Covering a molecule with small reduced density matrices: two C–N π bonds and two lone pairs of the anion C=C=[N-] with its C1–C2 bond stretched to 2.50 Å

The anion C₂H₂N⁻ (SMILES C=C=[N-], with its heavy atoms numbered from the left), with its C1–C2 bond stretched from 1.35 to 2.50 Å. Its heavy atoms lie in the xy plane. Bond lengths in Å: C2–N 1.18. We keep 8 electrons in 8 localized RHF/cc-pVDZ orbitals, and freeze the other 14. Filled in the mean field: 1 = sp(C2), 2 = π(C2–N), 3 = πz(C2–N), 4 = sp(C1). Empty: 5 = πz*(C2–N), 6 = π*(C2–N), 7 = outer σ(C1–C2), 8 = outer π(C1–C2). Outer orbitals lie beyond the valence shells.

H = Σ h_pq E_pq + ½ Σ (pq|rs)(E_pq E_rs − δ_qr E_ps), where E_pq = a_p†a_q + b_p†b_q, and a and b annihilate up and down electrons. Our bounds are for this finite model, defined by these rounded integrals, with h_pq = h_qp, (pq|rs) = (qp|rs) = (rs|pq) and all others zero. Repulsion integrals under 15 were replaced by their mean field. All energies are in millihartree.
h11 = −2788, h22 = −2696, h33 = −2694, h44 = −2039, h55 = −2461, h66 = −2465, h77 = −1669, h88 = −1243, h12 = 2, h14 = −66, h17 = 334, h18 = −69, h24 = −12, h26 = −105, h28 = 175, h35 = −101, h46 = 23, h47 = 60, h48 = 181, h67 = 11, h68 = 59, h78 = 85
(11|11) = 576, (11|22) = 362, (11|33) = 363, (11|44) = 277, (11|55) = 440, (11|66) = 441, (11|77) = 484, (11|88) = 292, (22|22) = 524, (22|33) = 479, (22|44) = 172, (22|55) = 476, (22|66) = 511, (22|77) = 324, (22|88) = 219, (33|33) = 521, (33|44) = 171, (33|55) = 511, (33|66) = 474, (33|77) = 325, (33|88) = 215, (44|44) = 614, (44|55) = 191, (44|66) = 195, (44|77) = 302, (44|88) = 458, (55|55) = 549, (55|66) = 505, (55|77) = 384, (55|88) = 235, (66|66) = 548, (66|77) = 386, (66|88) = 242, (77|77) = 437, (77|88) = 302, (88|88) = 386
(12|12) = 23, (13|13) = 24, (15|15) = 55, (16|16) = 55, (17|17) = 86, (23|23) = 22, (26|26) = 143, (35|35) = 144, (47|47) = 21, (48|48) = 96, (56|56) = 22, (57|57) = 19, (67|67) = 19, (78|78) = 45
(11|17) = −109, (11|18) = 30, (11|26) = 108, (11|28) = −29, (11|35) = 109, (11|48) = −17, (11|68) = −27, (11|78) = −48, (22|17) = −56, (22|26) = −53, (22|28) = −41, (22|35) = −46, (22|68) = −22, (22|78) = −42, (33|17) = −56, (33|26) = −44, (33|28) = −38, (33|35) = −52, (33|68) = −20, (33|78) = −42, (44|18) = 19, (44|26) = 32, (44|35) = 31, (44|46) = −23, (44|47) = −60, (44|48) = −147, (44|68) = 19, (44|78) = 90, (55|17) = −88, (55|18) = 21, (55|28) = −42, (55|68) = −28, (55|78) = −50, (66|17) = −88, (66|18) = 21, (66|28) = −47, (66|68) = −32, (66|78) = −49, (77|17) = −83, (77|18) = 25, (77|26) = 87, (77|28) = −22, (77|35) = 88, (77|48) = −32, (77|68) = −20, (77|78) = −29, (88|17) = −15, (88|18) = 16, (88|26) = 34, (88|35) = 32, (88|47) = −39, (88|48) = −100, (88|78) = 46
(12|16) = 34, (13|15) = 35, (15|57) = −16, (16|67) = −16, (16|78) = 22, (17|18) = −19, (17|26) = −37, (17|28) = 18, (17|35) = −37, (17|68) = 23, (17|78) = 20, (23|56) = 18, (26|35) = 115, (26|68) = −21, (35|68) = −17, (47|48) = 40, (48|78) = −32

We want to raise a lower bound on the energy E of the lowest singlet by treating small clusters of orbitals exactly. Which clusters should they be, and how much does it matter that they agree where they overlap? The variational 2-RDM (two-electron reduced density matrix) lower bound, or bootstrap, is a semidefinite program. Its unknowns are the one- and two-body moments (expectation values), and it minimizes ⟨H⟩ under conditions that the true state meets. The moments that it finds, the minimizer, need not be those of any state. They can be taken real, and averaged over spin rotations and the changes of orbitals' signs that leave H unchanged. We start with the sum rules ⟨N⟩ = 8, ⟨E_pq N⟩ = 8⟨E_pq⟩ and ⟨S²⟩ = 0, and with ⟨O†O⟩ ≥ 0 for every O that removes two electrons (the P condition), adds two (Q) or moves one (G). At each step we try several further conditions, and keep the cheapest that gains at least three quarters as much as the best.

For orbital 1, say, α1 = a1†a1, β1 = b1†b1, α1′ = 1 − α1, n1 = E11, m1 = 2 − n1, S1 is its spin, and z1, s1 and d1 project on zero, single and double occupation. A configuration lists the number of electrons in each orbital. The upper bound comes from a truncated configuration-interaction (CI) trial state, here multireference CISD (up to two electrons moved from 22220000 or 21121100), at −11134.041. Its main configurations, with their weights rounded down, are 22220000 93.3%, 21121100 2.4%, 22022000 1.3%, 20220200 1.3%, 22200002 0.28%, 02220200 0.17%. We build several such states with the help of full CI, which is affordable here, and pick one with a small error. Full CI also guides the search, by showing how much is left to gain. Numbers are computed in floating point unless they are called proved. Proved bounds are rounded outwards. Unproved energies and gains can be off by 1 in their last digit, as we round them so that they add up. Working uses the printed numbers, an expectation value given without working uses the unrounded moments, and a 0 may be a small number rounded.

Step 1. P, Q and G give −11142.545, which leaves a gap of 8.504. We show a few of the moments, rounded, in units of 10⁻⁵. We mostly pick ones that differ a lot from the trial state's, or that a test below depends on.
moment | meaning | trial state | minimizer
d8 | outer π(C1–C2) doubly occupied | 295 | 464
m1m3 | holes in sp(C2) times holes in πz(C2–N) | 151 | 2128
m1n8 | holes in sp(C2) times electrons in outer π(C1–C2) | 65 | 1652
m4n7 | holes in sp(C1) times electrons in outer σ(C1–C2) | 257 | 1517
S5·S6 | spin correlation of πz*(C2–N) and π*(C2–N) | −21 | 485
S5·S8 | spin correlation of πz*(C2–N) and outer π(C1–C2) | 0 | −145
E52E63 | electrons from π(C2–N) to πz*(C2–N) and from πz(C2–N) to π*(C2–N) | 15479 | 19844
Against the trial state, the minimizer changes the terms of H that move no electrons by +13.59. Among the others, it saves most on moving two electrons from π(C2–N) and πz(C2–N) to πz*(C2–N) and π*(C2–N) (−5.96), then a pair from πz(C2–N) to πz*(C2–N) (−3.85), then a pair from π(C2–N) to π*(C2–N) (−3.74).
With K = n5 + n6 + n7 + n8 electrons excited, ⟨K(K − 1)⟩/⟨K⟩ would be 1 for double excitations alone. It is 1.10 in the trial state and 1.96 in the minimizer, whose excitations come in larger bunches.

Erdahl's T1 condition is ⟨O†O + OO†⟩ ≥ 0 for any sum O of products of three annihilators. The three-body terms cancel. T2 is like T1, but for products of a creator followed by two annihilators. The negative eigenvalues of the whole T1 matrix, over spin orbitals, add up to −23923 in those units, with most weight on products of the orbitals 156 (7%), 238 (4%), 167 (3%) and 248 (3%). Those of T2 add up to −123629, led by 1†23 (3%), 3†15 (2%), 2†16 (2%) and 3†16 (2%).

To find the numbered tests, we scan thousands of simple inequalities at the minimizer, and pick a few that it breaks, favouring short ones with a large estimated gain.

(1) The spin of outer π(C1–C2) can't pair fully with πz*(C2–N) and π*(C2–N) at once. They have spin j ≤ 1, and its product with a spin ½ is at least −(j + 1)/2. So S8·(S5 + S6) ≥ −s8.
⟨s8 + S5·S8 + S6·S8⟩ = 127 + (−145) + (−122) = −140, which is impossible. The trial state gives 154.

(2) X = α1′ + α4′ − α7 − α8 takes integer values, so X(X − 1) ≥ 0.
⟨½X(X − 1)⟩ = ⟨α7 + α8 + α1′α4′ − α1′α7 − α1′α8 − α4′α7 − α4′α8 + α7α8⟩ = 532 + 527 + 351 − 522 − 425 − 383 − 502 + 352 = −70, which is impossible. The trial state gives 16.3.

We can ask that a few orbitals have a positive reduced density matrix, with only the electron numbers and spins that the other orbitals can complete. Its higher moments are new unknowns, shared with any other condition on those orbitals.
A condition's cost is its number of Lagrange multipliers: one for an equation or inequality, and r(r + 1)/2 for each spin block with r rows, which makes 6304 for P, Q and G. Its least eigenvalue is that of its matrix at the current minimizer, in the moments' units, with a row for each distinct product of operators. Its gain is the rise in the bound when we add it and solve again. A density matrix has a row for each allowed state. Higher moments are chosen to make the least eigenvalue as large as possible, even where kept conditions share them.
We rank the small sets of orbitals by an estimate of their gain, and try the leading ones and a few others. Once we have kept two sets of four orbitals, we rank only sets of three, and try a set of four only if a test points to it or it was a runner-up in the last step.
condition | cost | least eigenvalue | gain
density matrix of {1,2,6} | 105 | −32 | 0.264
density matrix of {1,3,5} | 105 | −36 | 0.313
density matrix of {2,4,7} | 105 | −11 | 0.012
density matrix of {4,7,8} | 105 | −35 | 0.469
density matrix of {5,6,8} | 105 | −4.5 | 0.026
density matrix of {1,3,5,7} | 945 | −12 | 0.728
density matrix of {1,4,7,8} | 945 | −14 | 1.674
density matrix of {1,5,6,7} | 945 | −8.7 | 1.086
We keep the density matrix of {1,4,7,8}, and the gap falls to 6.830.

T2′ extends T2 by letting each of its two squares add its own single annihilators, on any of the same orbitals, to O. Braces limit O to some orbitals. Doublet or quartet limits O to that spin. An independent density matrix keeps its higher moments to itself, which matters only if it has two or more orbitals in common with another. Occupation probabilities are only the diagonal of a density matrix: each pattern of up and down electrons on the orbitals gets a nonnegative probability. Three-positivity is ⟨O†O⟩ ≥ 0 for every O with terms of degree one and three, with the three-body moments as new unknowns.
How much of that density matrix was needed? Each of these follows from it, and is tried in its place.
condition | cost | least eigenvalue | gain | part of its gain
occupation probabilities of {1,4,7,8} | 136 | −0.77 | 0.171 | 10%
T1 on {1,4,7,8} | 220 | −193 | 0.392 | 23%
quartet T2 on {1,4,7,8} | 300 | −197 | 0.315 | 19%
density matrices of {1,4,7}, {1,4,8}, {1,7,8} and {4,7,8} | 420 | −37 | 1.118 | 67%
independent density matrices of {1,4,7}, {1,4,8}, {1,7,8} and {4,7,8} | 420 | – | 0.867 | 52%
T2′ on {1,4,7,8} | 2928 | −807 | 0.789 | 47%
T1 on {1,4,7,8} plus T2′ on {1,4,7,8} | 3148 | – | 1.165 | 70%
three-positivity on {1,4,7,8} | 5732 | −686 | 1.649 | 99%

Step 2. The unit is now 10⁻⁴.
moment | meaning | trial state | minimizer
z1 | sp(C2) empty | 55 | 84
m1m3 | holes in sp(C2) times holes in πz(C2–N) | 15 | 193
m2n6 | holes in π(C2–N) times electrons in π*(C2–N) | 871 | 1037
m4n5 | holes in sp(C1) times electrons in πz*(C2–N) | 3 | 167
E52E63 | electrons from π(C2–N) to πz*(C2–N) and from πz(C2–N) to π*(C2–N) | 1548 | 1900
⟨K(K − 1)⟩/⟨K⟩ is 1.80, against 1.10 in the trial state.

(3) X = α6 + α8 − α2′ takes integer values, so X(X − 1) ≥ 0.
⟨½X(X − 1)⟩ = ⟨α2′ − α2′α6 − α2′α8 + α6α8⟩ = 329 − 328 − 29 + 13 = −15, which is impossible. The trial state gives 0.3.

(4) This tests the amplitude for moving two electrons from sp(C2) and πz*(C2–N) to πz(C2–N) and outer σ(C1–C2) with the T2 operators u = b1†a1a3, v = b3†a3a5 and w = b7†a1a5, writing (u,v) for ⟨u†v + vu†⟩.
(u,u) = ⟨α1β1′α3 + α1′β1α3′⟩ = ⟨β1′ − α1′β1′ + α1′α3′ − β1′α3′⟩ = 88 − 84 + 46 − 50 = 0
(v,v) = ⟨α3β3′α5 + α3′β3α5′⟩ = ⟨α3′ − α3′β3′ − α3′α5 + β3′α5⟩ = 329 − 186 − 329 + 191 = 5
(w,w) = ⟨α1α5β7′ + α1′α5′β7⟩ = ⟨α5 − α1′α5 + α1′β7 − α5β7⟩ = 346 − 61 + 46 − 29 = 302
(u,v) = ⟨a5†b1†b3a1⟩ = −6
(u,w) = ⟨−a3†b7†b1a5⟩ = 51
(v,w) = ⟨−a3†b7†b3a1⟩ = 40
For O = 4u + 3v − w, (O,O) = 16(0) + 9(5) + 302 + 24(−6) − 8(51) − 6(40) = −445, which is impossible. The trial state gives 94.

condition | cost | least eigenvalue | gain if independent | gain
density matrix of {1,2,6} | 105 | −3.1 | – | 0.299
density matrix of {1,3,5} | 105 | −3.6 | – | 0.347
density matrix of {1,3,8} | 105 | −1.1 | 0.033 | 0.047
density matrix of {1,5,7} | 105 | −2.6 | 0.252 | 0.285
density matrix of {2,6,8} | 105 | −1.2 | – | 0.103
density matrix of {1,2,6,7} | 945 | −1.0 | 0.771 | 0.777
density matrix of {1,3,5,7} | 945 | −1.2 | 0.788 | 0.796
density matrix of {1,5,6,7} | 945 | −0.82 | 1.041 | 1.099
We keep the density matrix of {1,5,6,7}, and the gap falls to 5.731.

Step 3.
moment | meaning | trial state | minimizer
m2m4 | holes in π(C2–N) times holes in sp(C1) | 3 | 149
m2n6 | holes in π(C2–N) times electrons in π*(C2–N) | 871 | 1023
m4n5 | holes in sp(C1) times electrons in πz*(C2–N) | 3 | 192
n5n8 | electrons in πz*(C2–N) times electrons in outer π(C1–C2) | 3 | 151
E62E53 | electrons from π(C2–N) to π*(C2–N) and from πz(C2–N) to πz*(C2–N) | −3150 | −3363
⟨K(K − 1)⟩/⟨K⟩ is 1.60, against 1.10 in the trial state.

The negative eigenvalues of T1 add up to −1164, led by 268 (9%), 455 (7%), 458 (6%) and 238 (4%). Those of T2 add up to −5953, led by 2†45 (3%), 3†45 (2%), 5†28 (2%) and 5†35 (2%).

(5) This tests the spins and occupations of π(C2–N), sp(C1) and π*(C2–N) with the T2 operators u = b4†a2b6 and v = b4†b2a6.
(u,u) = ⟨α2β4′β6 + α2′β4β6′⟩ = ⟨α2′ − α2′β4′ − α2′β6 + β4′β6⟩ = 326 − 35 − 186 + 22 = 127
(v,v) = ⟨β2β4′α6 + β2′β4α6′⟩ = ⟨β2′ − β2′β4′ − β2′α6 + β4′α6⟩ = 326 − 40 − 186 + 16 = 116
(u,v) = ⟨−a2†b6†b2a6⟩ = −139
For O = u + v, (O,O) = 127 + 116 + 2(−139) = −35, which is impossible. The trial state gives 4.

condition | cost | least eigenvalue | gain if independent | gain
density matrix of {1,3,5} | 105 | −1.1 | 0.162 | 0.201
density matrix of {2,4,6} | 105 | −1.5 | – | 0.061
density matrix of {3,5,6} | 105 | −0.67 | 0.058 | 0.063
density matrix of {3,5,7} | 105 | −0.96 | 0.083 | 0.093
density matrix of {1,3,5,7} | 945 | −0.47 | 0.269 | 0.318
We keep the density matrix of {1,3,5,7}, and the gap falls to 5.413.

Step 4.
moment | meaning | trial state | minimizer
m3n5 | holes in πz(C2–N) times electrons in πz*(C2–N) | 876 | 1003
m4n5 | holes in sp(C1) times electrons in πz*(C2–N) | 3 | 192
n5n8 | electrons in πz*(C2–N) times electrons in outer π(C1–C2) | 3 | 152
E62² | a pair from π(C2–N) to π*(C2–N) | −2353 | −2599
E62E53 | electrons from π(C2–N) to π*(C2–N) and from πz(C2–N) to πz*(C2–N) | −3150 | −3364
Against the trial state, the minimizer changes the terms of H that move no electrons by +11.73. Among the others, it saves most on moving two electrons from π(C2–N) and πz(C2–N) to πz*(C2–N) and π*(C2–N) (−4.91), then a pair from π(C2–N) to π*(C2–N) (−3.51), then a pair from πz(C2–N) to πz*(C2–N) (−3.37).
⟨K(K − 1)⟩/⟨K⟩ is 1.56, against 1.10 in the trial state.

(6) X = α1′ + β3′ + α4′ − β5 takes integer values, so X(X − 1) ≥ 0.
⟨½X(X − 1)⟩ = ⟨β5 + α1′β3′ + α1′α4′ − α1′β5 + β3′α4′ − β3′β5 − α4′β5⟩ = 349 + 7 + 3 − 34 + 25 − 321 − 45 = −16, which is impossible. The trial state gives 0.2.

condition | cost | least eigenvalue | gain if independent | gain
density matrix of {1,2,6} | 105 | −1.5 | 0.303 | 0.360
density matrix of {2,4,6} | 105 | −1.5 | – | 0.070
density matrix of {2,6,7} | 105 | −1.0 | 0.074 | 0.090
density matrix of {4,5,8} | 105 | −1.6 | 0.070 | 0.073
density matrix of {1,3,4,5} | 945 | −0.58 | 0.066 | 0.068
We keep the density matrix of {1,2,6}, and the gap falls to 5.053.

Step 5.
moment | meaning | trial state | minimizer
d5 | πz*(C2–N) doubly occupied | 173 | 202
m4n5 | holes in sp(C1) times electrons in πz*(C2–N) | 3 | 195
n5n8 | electrons in πz*(C2–N) times electrons in outer π(C1–C2) | 3 | 161
E62E35 | electrons from π(C2–N) to π*(C2–N) and from πz*(C2–N) to πz(C2–N) | 762 | 888
E62E53 | electrons from π(C2–N) to π*(C2–N) and from πz(C2–N) to πz*(C2–N) | −3150 | −3363
⟨K(K − 1)⟩/⟨K⟩ is 1.50, against 1.10 in the trial state.

The negative eigenvalues of T1 add up to −932, led by 268 (12%), 455 (9%), 458 (6%) and 468 (6%). Those of T2 add up to −4614, led by 3†45 (4%), 2†45 (3%), 5†38 (3%) and 5†35 (3%).

(7) This tests the amplitude for moving two electrons from π(C2–N) and πz*(C2–N) to πz(C2–N) and π*(C2–N) with the T2 operators u = b5†a5b6 and v = b3†b2a5.
(u,u) = ⟨α5β5′β6 + α5′β5β6′⟩ = ⟨β5 − α5β5 + α5β6 − β5β6⟩ = 345 − 202 + 92 − 113 = 122
(v,v) = ⟨β2β3′α5 + β2′β3α5′⟩ = ⟨β2′ − β2′β3′ − β2′α5 + β3′α5⟩ = 323 − 89 − 87 + 179 = 326
(u,v) = ⟨−b3†b6†b5b2⟩ = 219
For O = 3u − 2v, (O,O) = 9(122) + 4(326) − 12(219) = −226, which is impossible. The trial state gives 28.5.

condition | cost | least eigenvalue | gain if independent | gain
density matrix of {2,3,6} | 105 | −0.15 | 0.004 | 0.005
density matrix of {2,4,6} | 105 | −1.3 | 0.041 | 0.044
density matrix of {2,6,7} | 105 | −0.15 | 0.003 | 0.006
density matrix of {3,4,5} | 105 | −1.6 | 0.022 | 0.022
density matrix of {3,5,6} | 105 | −0.98 | 0.023 | 0.031
density matrix of {4,5,8} | 105 | −1.7 | 0.067 | 0.069
density matrix of {2,3,5,6} | 945 | −0.98 | 0.846 | 0.856
We keep the density matrix of {2,3,5,6}, and the gap falls to 4.197.

These five additions cost 3885. Leaving out each addition in turn would lose 1.434, 0.159, 0.501, 0.322 and 0.856. For comparison, P, Q and G would leave 4.743 with all of T1 at a cost of 15792, or 1.827 with all of T2′ at a cost of 164856.

For the conditions that we kept, the Lagrange multipliers write H as a constant plus terms with nonnegative expectation values (a sum-of-squares certificate, too long to print). Rounding them and the trial state, checking in exact arithmetic and rounding the result outwards proves −11138.239 ≤ E ≤ −11134.040.
Evaluating the certificate in the trial state shows where the remaining gap is, rounded so as to add up: 0.232 in P, 0.158 in Q, 2.238 in G, 0.467 in the density matrix of {1,4,7,8}, 0.108 in the density matrix of {1,5,6,7}, 0.103 in the density matrix of {1,3,5,7}, 0.135 in the density matrix of {1,2,6} and 0.756 in the density matrix of {2,3,5,6}. Full CI gives −11134.999, so 0.958 of the gap is the trial state's own error.